Binary alloy on the triangular lattice, with V₁, V₂, V₃ and W

The infinite triangular lattice consists of the integer points (x, y), with metric R² = x² + xy + y². Each site has an occupation n = 0 or 1, and H = Σ V nᵢnⱼ + Σ W nᵢnⱼnₖ, counting each pair once, with couplings labelled by symmetry class. A solute atom has n = 1, and a host atom n = 0. W acts on every image of the straight row (0,0), (1,0), (2,0) (3 per site).

class | R² | example | pairs per site
1 | 1 | (0,0) to (1,0) | 3
2 | 3 | (0,0) to (1,1) | 3
3 | 4 | (0,0) to (2,0) | 3

Bound the least energy per site E₀ at each concentration θ from 0 to 1, for (V₁, V₂, V₃, W) = (4, −2, 4, 1), (5, 1, −1, −1), (10, −4, −5, 3), (12, 3, 7, 6), (10, 2, 1, −2) and (6, 2, 1, 1).

With spatial averages θ = ⟨n⟩, P = ⟨nᵢnⱼ⟩ and T = ⟨nᵢnⱼnₖ⟩, the energy per site is E = 3V₁P₁ + 3V₂P₂ + 3V₃P₃ + 3WT. An inequality that holds in every state of a small cluster can be averaged over all the cluster's symmetry images. That makes it a linear constraint on these moments in any configuration, periodic or not. Below, a, b, c, … are the values on a cluster's sites, in order, and brackets give the classes of their pairs. Coexisting domains of two structures attain the chord between their points (θ, E). Kanamori's method proves a chord to be E₀ by writing E minus the chord as a sum of nonnegative terms.

For (4, −2, 4, 1), E = 12P₁ − 6P₂ + 12P₃ + 3T. A search of periodic cells suggests these structures, with moments (θ, P₁, P₂, P₃, T):
I: the pure host; (0, 0, 0, 0, 0); E = 0
II: solute atoms only where x − y ≡ 0 mod 3 (3-site √3×√3 cell); (1/3, 0, 1/3, 0, 0); E = −2
III: host atoms only where x − y ≡ 0 mod 3 (3-site √3×√3 cell); (2/3, 1/3, 2/3, 1/3, 0); E = 4
IV: the pure solute; (1, 1, 1, 1, 1); E = 21

On the pair a (0,0), b (1,1) [in class 2], L₁ = ⟨b(1−a)⟩ = θ − P₂ ≥ 0.
Chord I–II is exact, as E + 6θ = 6L₁ + 12P₁ + 12P₃ + 3T ≥ 0.
On the equilateral triangle a (0,0), b (2,0), c (0,2) [all pairs in class 3], the integer N = a+b+c has ⟨N⟩ = 3θ and ⟨N²⟩ = 3θ + 6P₃, so (N−1)(N−2) ≥ 0 gives L₂ = 1 − 3θ + 3P₃ ≥ 0.
On (0,0), (1,0), (0,1) [all pairs in class 1], (a+b+c−1)(a+b+c−2) ≥ 0 gives L₃ = 1 − 3θ + 3P₁ ≥ 0.
Chord II–III is exact, as E − (18θ − 8) = 6L₁ + 4L₂ + 4L₃ + 3T ≥ 0.
On (0,0), (2,0) [in class 3], L₄ = ⟨(1−a)(1−b)⟩ = 1 − 2θ + P₃ ≥ 0.
On (0,0), (1,0) [in class 1], L₅ = ⟨(1−a)(1−b)⟩ = 1 − 2θ + P₁ ≥ 0.
On (0,0), (1,0), (2,0) [ab, bc in class 1; abc in T], L₆ = ⟨b(1−a)(1−c)⟩ = θ − 2P₁ + T ≥ 0.
Chord III–IV is exact, as E − (51θ − 30) = 6L₁ + 12L₄ + 18L₅ + 3L₆ ≥ 0.

The formation energies E − 21θ are −9 (II) and −10 (III). A linear program at fixed θ also bounds E₀, starting from the range that the one-site moment leaves each term alone (Fréchet's inequalities). At the θ of II and III these already give E₀ ≥ −2 and 4, which they attain. The L add nothing there.

For (5, 1, −1, −1), E = 15P₁ + 3P₂ − 3P₃ − 3T. The candidates are:
I: θ = 0, E = 0
V: solute atoms only at (0,0), with periods (2,0), (0,2) (4-site 2×2 cell); (1/4, 0, 0, 1/4, 0); E = −3/4
VI: solute atoms only where y ≡ 0 mod 2 (2-site cell); (1/2, 1/6, 1/6, 1/2, 1/6); E = 1
VII: host atoms only at (0,0), with periods (2,0), (0,2) (4-site 2×2 cell); (3/4, 1/2, 1/2, 3/4, 1/2); E = 21/4
IV: θ = 1, E = 12

On (0,0), (2,0), (0,1) [ac in class 1; bc in 2; ab in 3], (b+c−a)(b+c−a−1) ≥ 0 gives L₇ = θ − P₁ + P₂ − P₃ ≥ 0.
On the sites of L₆, ⟨ab(1−c) + bc(1−a)⟩ = 2P₁ − 2T, so L₈ = P₁ − T ≥ 0.
Chord I–V is exact, as E + 3θ = 3L₇ + 3L₈ + 15P₁ ≥ 0.
On the sites of L₇, (a−b+c)(a−b+c−1) ≥ 0 gives L₉ = θ + P₁ − P₂ − P₃ ≥ 0.
On the rhombus a (0,0), b (1,0), c (0,1), d (1,1) [ab, ac, bc, bd, cd in 1; ad in 2], N = a+b+c+d has ⟨N⟩ = 4θ and ⟨N²⟩ = 4θ + 10P₁ + 2P₂, so (N−1)(N−2) ≥ 0 gives L₁₀ = 1 − 4θ + 5P₁ + P₂ ≥ 0.
Chord V–VI is exact, as E − (7θ − 5/2) = (7/4)L₇ + 3L₈ + (5/4)L₉ + (5/2)L₁₀ ≥ 0.
On the sites of L₁₀, N = a+b+c+d has ⟨N⟩ = 4θ and ⟨N²⟩ = 4θ + 10P₁ + 2P₂, so (N−2)(N−3) ≥ 0 gives L₁₁ = 3 − 8θ + 5P₁ + P₂ ≥ 0.
Chord VI–VII is exact, as E − (17θ − 15/2) = (7/4)L₇ + 3L₈ + (5/4)L₉ + (5/2)L₁₁ ≥ 0.
Chord VII–IV is exact, as E − (27θ − 15) = 15L₅ + 3L₇ + 3L₈ ≥ 0.
The formation energies E − 12θ are −15/4 (V), −5 (VI) and −15/4 (VII). At θ = 1/2 the linear program's bound, with Fréchet's inequalities always kept, drops from 1 to 9/10 without L₇ and 0 without L₈. No other single L matters there.

For (10, −4, −5, 3), E = 30P₁ − 12P₂ − 15P₃ + 9T. The candidates are:
I: θ = 0, E = 0
V: θ = 1/4, E = −15/4
II: θ = 1/3, E = −4
III: θ = 2/3, E = −3
IV: θ = 1, E = 12

Chord I–V is exact, as E + 15θ = (3/2)L₇ + (27/2)L₉ + 18P₁ + 9T ≥ 0.
Chord V–II is exact, as E − (−3θ − 3) = 15L₉ + 3L₁₀ + 9T ≥ 0.
On a (0,0), b (1,0), c (2,0), d (0,1), e (1,1), f (0,2), add these lines, whose means follow the arrows:
  a + c + f − 3(b + d + e) → −6θ
  3(bd + be + de) + ab + ad + bc + ce + df + ef → 15P₁
  −(ae + bf + cd) → −3P₂
  −2(ac + af + cf) → −6P₃
  2(abc + adf + cef) → 6T
Over 2⁶ states the least sum is −3, so L₁₂ = 1 − 2θ + 5P₁ − P₂ − 2P₃ + 2T ≥ 0.
Chord II–III is exact, as E − (3θ − 5) = 2L₃ + 9L₉ + 3L₁₂ + 3T ≥ 0.
On (0,0), (1,0), (2,0) [ab, bc in 1; ac in 3; abc in T], ⟨a(1−b)(1−c) + c(1−a)(1−b)⟩ = 2θ − 2P₁ − 2P₃ + 2T, so L₁₃ = θ − P₁ − P₃ + T ≥ 0.
Chord III–IV is exact, as E − (45θ − 33) = 6L₁ + 33L₅ + 6L₉ + 9L₁₃ ≥ 0.
The formation energies E − 12θ are −27/4 (V), −8 (II) and −11 (III). At θ = 2/3 the linear program's bound drops from −3 to −5 without L₉. No other single L matters there.

For (12, 3, 7, 6), E = 36P₁ + 9P₂ + 21P₃ + 18T. The candidates are:
I: θ = 0, E = 0
VIII: solute atoms only where 2x − y ≡ 0 mod 7 (7-site √7×√7 cell); (1/7, 0, 0, 0, 0); E = 0
IX: solute atoms only where x − y ≡ 0 mod 5 (5-site cell); (1/5, 0, 1/15, 0, 0); E = 3/5
II: θ = 1/3, E = 3
X: solute atoms only where x − y ≡ 0, 1 mod 4 (4-site cell); (1/2, 1/6, 1/3, 1/6, 0); E = 25/2
III: θ = 2/3, E = 25
XI: host atoms only where x − y ≡ 0 mod 5 (5-site cell); (4/5, 3/5, 2/3, 3/5, 2/5); E = 237/5
XII: host atoms only where 2x − y ≡ 0 mod 7 (7-site √7×√7 cell); (6/7, 5/7, 5/7, 5/7, 4/7); E = 402/7
IV: θ = 1, E = 84

Chord I–VIII is exact, as E = 36P₁ + 9P₂ + 21P₃ + 18T ≥ 0.
On the centred hexagon a (1,0), b (2,0), c (0,1), d (1,1), e (2,1), f (0,2), g (1,2) [ab, ac, ad, bd, be, cd, cf, de, df, dg, eg, fg in 1; ae, af, bc, bg, cg, ef in 2; ag, bf, ce in 3], N = a+b+c+d+e+f+g has ⟨N⟩ = 7θ and ⟨N²⟩ = 7θ + 24P₁ + 12P₂ + 6P₃, so (N−1)(N−2) ≥ 0 gives L₁₄ = 1 − 7θ + 12P₁ + 6P₂ + 3P₃ ≥ 0.
Chord VIII–IX is exact, as E − ((21/2)θ − 3/2) = (3/2)L₁₄ + 18P₁ + (33/2)P₃ + 18T ≥ 0.
On a (0,0), b (1,0), c (2,0), d (0,1), e (1,1), f (0,2) [ab, ad, bc, bd, be, ce, de, df, ef in 1; ae, bf, cd in 2; ac, af, cf in 3], N = a+b+c+d+e+f has ⟨N⟩ = 6θ and ⟨N²⟩ = 6θ + 18P₁ + 6P₂ + 6P₃, so (N−1)(N−2) ≥ 0 gives L₁₅ = 1 − 6θ + 9P₁ + 3P₂ + 3P₃ ≥ 0.
Chord IX–II is exact, as E − (18θ − 3) = 3L₁₅ + 9P₁ + 12P₃ + 18T ≥ 0.
On the sites of L₁₅, N = a+b+c+d+e+f has ⟨N⟩ = 6θ and ⟨N²⟩ = 6θ + 18P₁ + 6P₂ + 6P₃, so (N−2)(N−3) ≥ 0 gives L₁₆ = 1 − 4θ + 3P₁ + P₂ + P₃ ≥ 0.
Chord II–X is exact, as E − (57θ − 16) = 4L₂ + 3L₃ + 9L₁₆ + 18T ≥ 0.
On the sites of L₁₅, N = a+b+c+d+e+f has ⟨N⟩ = 6θ and ⟨N²⟩ = 6θ + 18P₁ + 6P₂ + 6P₃, so (N−3)(N−4) ≥ 0 gives L₁₇ = 2 − 6θ + 3P₁ + P₂ + P₃ ≥ 0.
Chord X–III is exact, as E − (75θ − 25) = 4L₂ + 3L₃ + 9L₁₇ + 18T ≥ 0.
On the sites of L₁₅, N = a+b+c+d+e+f has ⟨N⟩ = 6θ and ⟨N²⟩ = 6θ + 18P₁ + 6P₂ + 6P₃, so (N−4)(N−5) ≥ 0 gives L₁₈ = 10 − 24θ + 9P₁ + 3P₂ + 3P₃ ≥ 0.
Chord III–XI is exact, as E − (168θ − 87) = 12L₄ + 45L₅ + 18L₆ + 3L₁₈ ≥ 0.
On the sites of L₁₄, N = a+b+c+d+e+f+g has ⟨N⟩ = 7θ and ⟨N²⟩ = 7θ + 24P₁ + 12P₂ + 6P₃, so (N−5)(N−6) ≥ 0 gives L₁₉ = 15 − 35θ + 12P₁ + 6P₂ + 3P₃ ≥ 0.
Chord XI–XII is exact, as E − ((351/2)θ − 93) = (33/2)L₄ + 54L₅ + 18L₆ + (3/2)L₁₉ ≥ 0.
On the sites of L₁, L₂₀ = ⟨(1−a)(1−b)⟩ = 1 − 2θ + P₂ ≥ 0.
Chord XII–IV is exact, as E − (186θ − 102) = 21L₄ + 72L₅ + 18L₆ + 9L₂₀ ≥ 0.
The formation energies E − 84θ are −12 (VIII), −81/5 (IX), −25 (II), −59/2 (X), −31 (III), −99/5 (XI) and −102/7 (XII).

For (10, 2, 1, −2), E = 30P₁ + 6P₂ + 3P₃ − 6T. The candidates are:
I: θ = 0, E = 0
VIII: θ = 1/7, E = 0
V: θ = 1/4, E = 3/4
II: θ = 1/3, E = 2
VI: θ = 1/2, E = 13/2
VII: θ = 3/4, E = 69/4
IV: θ = 1, E = 33

Chord I–VIII is exact, as E = 6L₈ + 24P₁ + 6P₂ + 3P₃ ≥ 0.
Chord VIII–V is exact, as E − (7θ − 1) = 6L₈ + L₁₄ + 12P₁ ≥ 0.
On a (0,0), b (1,0), c (2,0), d (0,1), e (1,1) [ab, ad, bc, bd, be, ce, de in 1; ae, cd in 2; ac in 3], N = a+b+c+d+e has ⟨N⟩ = 5θ and ⟨N²⟩ = 5θ + 14P₁ + 4P₂ + 2P₃, so (N−1)(N−2) ≥ 0 gives L₂₁ = 1 − 5θ + 7P₁ + 2P₂ + P₃ ≥ 0.
Chord V–II is exact, as E − (15θ − 3) = 6L₈ + 3L₂₁ + 3P₁ ≥ 0.
On the centred hexagon a (1,0), b (2,0), c (0,1), d (1,1), e (2,1), f (0,2), g (1,2), add:
  −3(a + b + c + e + f + g) − 6d → −24θ
  3(ad + bd + cd + de + df + dg) + ab + ac + be + cf + eg + fg → 24P₁
  ae + af + bc + bg + cg + ef → 6P₂
  ag + bf + ce → 3P₃
  −(adg + bdf + cde) → −3T
Over 2⁷ states the least sum is −6, so L₂₂ = 2 − 8θ + 8P₁ + 2P₂ + P₃ − T ≥ 0.
Chord II–VI is exact, as E − (27θ − 7) = L₃ + 3L₈ + 3L₂₂ ≥ 0.
On the centred triangle a (1,−1), b (−1,0), c (0,0), d (0,1) [ac, bc, cd in 1; ab, ad, bd in 2], N = a+b+c+d has ⟨N⟩ = 4θ and ⟨N²⟩ = 4θ + 6P₁ + 6P₂, so (N−2)(N−3) ≥ 0 gives L₂₃ = 3 − 8θ + 3P₁ + 3P₂ ≥ 0.
On the sites of L₁₂, add:
  −3(a + c + f) − 6(b + d + e) → −27θ
  3(bd + be + de) + 2(ab + ad + bc + ce + df + ef) → 21P₁
  ae + bf + cd → 3P₂
  ac + af + cf → 3P₃
  −2(abc + adf + cef) → −6T
Over 2⁶ states the least sum is −9, so L₂₄ = 3 − 9θ + 7P₁ + P₂ + P₃ − 2T ≥ 0.
Chord VI–VII is exact, as E − (43θ − 15) = (3/2)L₁₁ + (1/2)L₂₃ + 3L₂₄ ≥ 0.
On the sites of L₁₃, L₂₅ = ⟨(1−a)(1−b)(1−c)⟩ = 1 − 3θ + 2P₁ + P₃ − T ≥ 0.
Chord VII–IV is exact, as E − (63θ − 30) = 21L₅ + 3L₈ + 6L₂₀ + 3L₂₅ ≥ 0.
The formation energies E − 33θ are −33/7 (VIII), −15/2 (V), −9 (II), −10 (VI) and −15/2 (VII).

For (6, 2, 1, 1), E = 18P₁ + 6P₂ + 3P₃ + 3T. The candidates are:
I: θ = 0, E = 0
VIII: θ = 1/7, E = 0
V: θ = 1/4, E = 3/4
XIII: solute atoms only at (0,0), (3,0), (1,1), (0,2), (2,2), (2,3), with periods (4,0), (0,4) (16-site 4×4 cell); (3/8, 1/16, 3/16, 1/8, 0); E = 21/8
X: θ = 1/2, E = 11/2
III: θ = 2/3, E = 11
XI: θ = 4/5, E = 89/5
XII: θ = 6/7, E = 21
IV: θ = 1, E = 30

Chord I–VIII is exact, as E = 18P₁ + 6P₂ + 3P₃ + 3T ≥ 0.
Chord VIII–V is exact, as E − (7θ − 1) = L₁₄ + 6P₁ + 3T ≥ 0.
On the sites of L₁₄, N = a+b+c+2d+e+f+g has ⟨N⟩ = 8θ and ⟨N²⟩ = 10θ + 36P₁ + 12P₂ + 6P₃, so (N−2)(N−3) ≥ 0 gives L₂₆ = 1 − 5θ + 6P₁ + 2P₂ + P₃ ≥ 0.
Chord V–XIII is exact, as E − (15θ − 3) = 3L₂₆ + 3T ≥ 0.
On the sites of L₁₄, N = a+b+c+2d+e+f+g has ⟨N⟩ = 8θ and ⟨N²⟩ = 10θ + 36P₁ + 12P₂ + 6P₃, so (N−3)(N−4) ≥ 0 gives L₂₇ = 6 − 23θ + 18P₁ + 6P₂ + 3P₃ ≥ 0.
Chord XIII–X is exact, as E − (23θ − 6) = L₂₇ + 3T ≥ 0.
On the sites of L₁₂, add:
  −2(a + c + f) − 4(b + d + e) → −18θ
  2(bd + be + de) + ab + ad + bc + ce + df + ef → 12P₁
  ae + bf + cd → 3P₂
  abc + adf + cef → 3T
Over 2⁶ states the least sum is −6, so L₂₈ = 2 − 6θ + 4P₁ + P₂ + T ≥ 0.
On the sites of L₁₄, N = a+b+c+2d+e+f+g has ⟨N⟩ = 8θ and ⟨N²⟩ = 10θ + 36P₁ + 12P₂ + 6P₃, so (N−4)(N−5) ≥ 0 gives L₂₉ = 10 − 31θ + 18P₁ + 6P₂ + 3P₃ ≥ 0.
On a (0,0), b (1,0), c (2,0), d (3,0), e (0,1), f (1,1), g (2,1), k (0,2), l (1,2), add:
  −2(a + d) − 3(e + g) − 4(b + c + k + l) − 7f → −33θ
  2(bf + cf + fk + fl) + ae + be + cg + dg + ef + ek + fg + gl + kl → 17P₁
  af + bg + bk + ce + cl + df → 6P₂
  ak + bl + ck + dl → 4P₃
  abc + bcd + efg → 3T
Over 2⁹ states the least sum is −11, so L₃₀ = 11 − 33θ + 17P₁ + 6P₂ + 4P₃ + 3T ≥ 0.
On a cluster of 10 sites, optimized weights (not listed), checked on all 2¹⁰ states, give L₃₁ = 22 − 65θ + 33P₁ + 13P₂ + 5P₃ + 9T ≥ 0.
Chord X–III is not proved: E − (33θ − 375/34) = (3/2)L₁₇ + (39/34)L₂₈ + (3/34)L₂₉ + (3/34)L₃₀ + (3/17)L₃₁ ≥ 0 falls 1/34 short, at moments (19/34, 4/17, 13/34, 9/34, 1/34) for which no structure was found.
Chord III–XI is exact, as E − (51θ − 23) = 3L₅ + 3L₁₃ + 2L₁₈ ≥ 0.
Chord XI–XII is exact, as E − (56θ − 27) = 3L₄ + 9L₅ + 3L₁₃ + L₁₉ ≥ 0.
Chord XII–IV is exact, as E − (63θ − 33) = 6L₄ + 21L₅ + 3L₁₃ + 6L₂₀ ≥ 0.
The formation energies E − 30θ are −30/7 (VIII), −27/4 (V), −69/8 (XIII), −19/2 (X), −9 (III), −31/5 (XI) and −33/7 (XII).

The searches whose results were kept took 2 s.